Relaxation rate of a facilitated spin chain

In equilibrium the sites of an infinite chain independently hold 0 or 1, with probabilities 1/3 and 2/3. Site i is redrawn at rate 1 if at least one of the sets {i − 1, i + 1}, {i + 1, i + 2} and {i − 2, i − 1, i + 2} holds only 1's, and is frozen otherwise. Bound the generator's gap Δ.

All bounds are rounded outwards (lower ones down, upper ones up). The percentage width comes from the printed bounds, as does the percentage after “at least”, which is rounded down.

Minus the generator is H = Σhᵢ, where hᵢ = g(1 − average over site i), and the rate g depends on the context, which is written with a dot for that site. A site with 11 on its right is always mobile, so that string can spread to free any site, and only constants are invariant.

On 2 free sites (in parentheses) between fixed ones, the nonzero blocks of H are
00(00,01,10,11)11 (and 3 more with this spectrum): [[2,−2,0,0], [−1,3,0,−2], [0,0,2,−2], [0,−1,−1,2]]/3, characteristic polynomial x(x − 1)(3x² − 6x + 2), eigenvalues 0, (3 − √3)/3, 1, (3 + √3)/3
00(01,10,11)10 (and 4 more with this spectrum): [[2,0,−2], [0,2,−2], [−1,−1,2]]/3, eigenvalues 0, 2/3, 4/3
01(01,11)00 (and 1 more with this spectrum): [[2,−2], [−1,1]]/3, eigenvalues 0, 1
11(00,01,10,11)11: [[4,−2,−2,0], [−1,3,0,−2], [−1,0,3,−2], [0,−1,−1,2]]/3, eigenvalues 0, 1 (×2), 2

On 3 free sites, the slowest blocks of H are
00(000,001,010,011,100,101,110,111)11 (and 1 more with this spectrum): [[2,−2,0,0,0,0,0,0], [−1,3,0,−2,0,0,0,0], [0,0,2,−2,0,0,0,0], [0,−1,−1,4,0,0,0,−2], [0,0,0,0,2,−2,0,0], [0,0,0,0,−1,3,0,−2], [0,0,0,0,0,0,2,−2], [0,0,0,−1,0,−1,−1,3]]/3, characteristic polynomial x(x − 1)(3x² − 6x + 2)(27x⁴ − 108x³ + 135x² − 60x + 8), eigenvalues 0, 0.238, (3 − √3)/3, 0.508, 1, …
01(000,001,010,011,100,101,110,111)11: [[2,−2,0,0,0,0,0,0], [−1,3,0,−2,0,0,0,0], [0,0,4,−2,0,0,−2,0], [0,−1,−1,4,0,0,0,−2], [0,0,0,0,4,−2,−2,0], [0,0,0,0,−1,3,0,−2], [0,0,−1,0,−1,0,4,−2], [0,0,0,−1,0,−1,−1,3]]/3, characteristic polynomial x(x − 1)(81x⁶ − 648x⁵ + 2043x⁴ − 3216x³ + 2622x² − 1020x + 140), eigenvalues 0, 0.286, 0.742, 1, 1.23, …

Upper bounds. A test function Σₓe^(ikx)uₓ gives Δ ≤ f/S, its Dirichlet form over its variance, per site. Below, [w] is 1 where the string w occurs and 0 elsewhere. For u = [000000] at k = 0, f sums probability × rate × |change|² over one direction of each move that contributes: 00000(1→0)11 8/6561 × 1/3 × 1. S is the Fourier sum of the covariances at all distances, and both come from unrounded values. The best few distinct bounds from each length of string, with k the best multiple of π/2 or π/3 for each u:
u | mean | covariance at distance 0, 1, … | k | S | f | Δ ≤
[0] | 1/3 | 2/9 | 0 | 2/9 | 112/729 | 56/81
[00] | 1/9 | 8/81, 2/81 | 0 | 4/27 | 40/729 | 10/27
[10] | 2/9 | 14/81, −4/81 | π | 22/81 | 136/729 | 68/99
[000] | 1/27 | 26/729, 8/729, 2/729 | 0 | 46/729 | 8/729 | 4/23
[100] | 2/27 | 50/729, −4/729, −4/729 | π/2 | 58/729 | 32/729 | 16/29
[0000] | 1/81 | 80/6561, 26/6561, 8/6561, 2/6561 | 0 | 152/6561 | 8/2187 | 3/19
[00000] | 1/243 | 242/59049, 80/59049, 26/59049, 8/59049, … | 0 | 158/19683 | 8/6561 | 12/79
[000000] | 1/729 | 0.00137, 0.000455, 80/531441, 26/531441, … | 0 | 1444/531441 | 8/19683 | 54/361
Optimizing u on 2, 3, 7, 9 sites (2, 4, 64, 256 parameters, 0.4 s) gives Δ ≤ 10/27, 0.169, 0.0871, 0.0759 at k = 0.

Lower bounds. Let εₘ be the least nonzero level of m consecutive terms with the worst fixed boundary. Terms more than 2 apart commute, so their products are ≥ 0, and ‖h‖ ≤ 1. Squaring the block and adding its translates, as Knabe did, then gives Δ ≥ (mεₘ − 2²)/(m − 2), which no length below makes positive. More flexibly, a semidefinite program makes Σᵢⱼhᵢhⱼ/(m − |i − j|) − γΣhᵢ/m + Y⊗1 − 1⊗Y ≥ 0 on the block, where Y acts on the excited states of m − 1 terms, within each class of strings that they connect. Over all translates Y cancels and only distant products are missing, so H² ≥ γH and Δ ≥ γ.
m | largest matrix | εₘ ≥ | that boundary | unknowns in Y | γ | seconds
3 | 8 | 0.2378 | 00…11 | 47 | fails (≈ −0.18) | 0.05
4 | 16 | 0.1660 | 00…11 | 238 | none | 0.1
5 | 32 | 0.1282 | 00…11 | 1081 | 0.0363 | 1
6 | 64 | 0.1078 | 00…11 | 4623 | 0.0439 | 25
7 | 128 | 0.0952 | 00…11 | – | not run | 0.07
8 | 256 | 0.0865 | 00…11 | – | not run | 0.3

What mattered at m = 5. Each version of that inequality is limited by a worst block state (uncertified), whose products at distance 0, 1, … add up to about the best γ, in units of its energy. With Y = 0 it has 18, 30, 26, 15, 11% of its energy on successive terms (averaged over degenerate states), whereas Y forces equal shares.
version | % of its energy in the leading contexts | products by distance | γ
Y = 0 | 00·11: 61, 01·11: 17, 10·11: 14, 11·11: 5, the rest: 3 | 1.000, −0.563, −0.708, 0.072, 0.003 | none
no products beyond distance 2 | 00·11: 50, 10·11: 14, 01·11: 11, 11·11: 9, the rest: 16 | 1.000, −0.538, −0.567 | none
full | 00·11: 54, 10·11: 21, 01·11: 13, 11·11: 4, the rest: 8 | 1.0000, −0.5765, −0.4520, 0.0591, 0.0057 | 0.0363

So 0.0439 ≤ Δ ≤ 0.0759, a width of 42% of the upper bound. The level ε₈ exceeds Δ by at least 13%.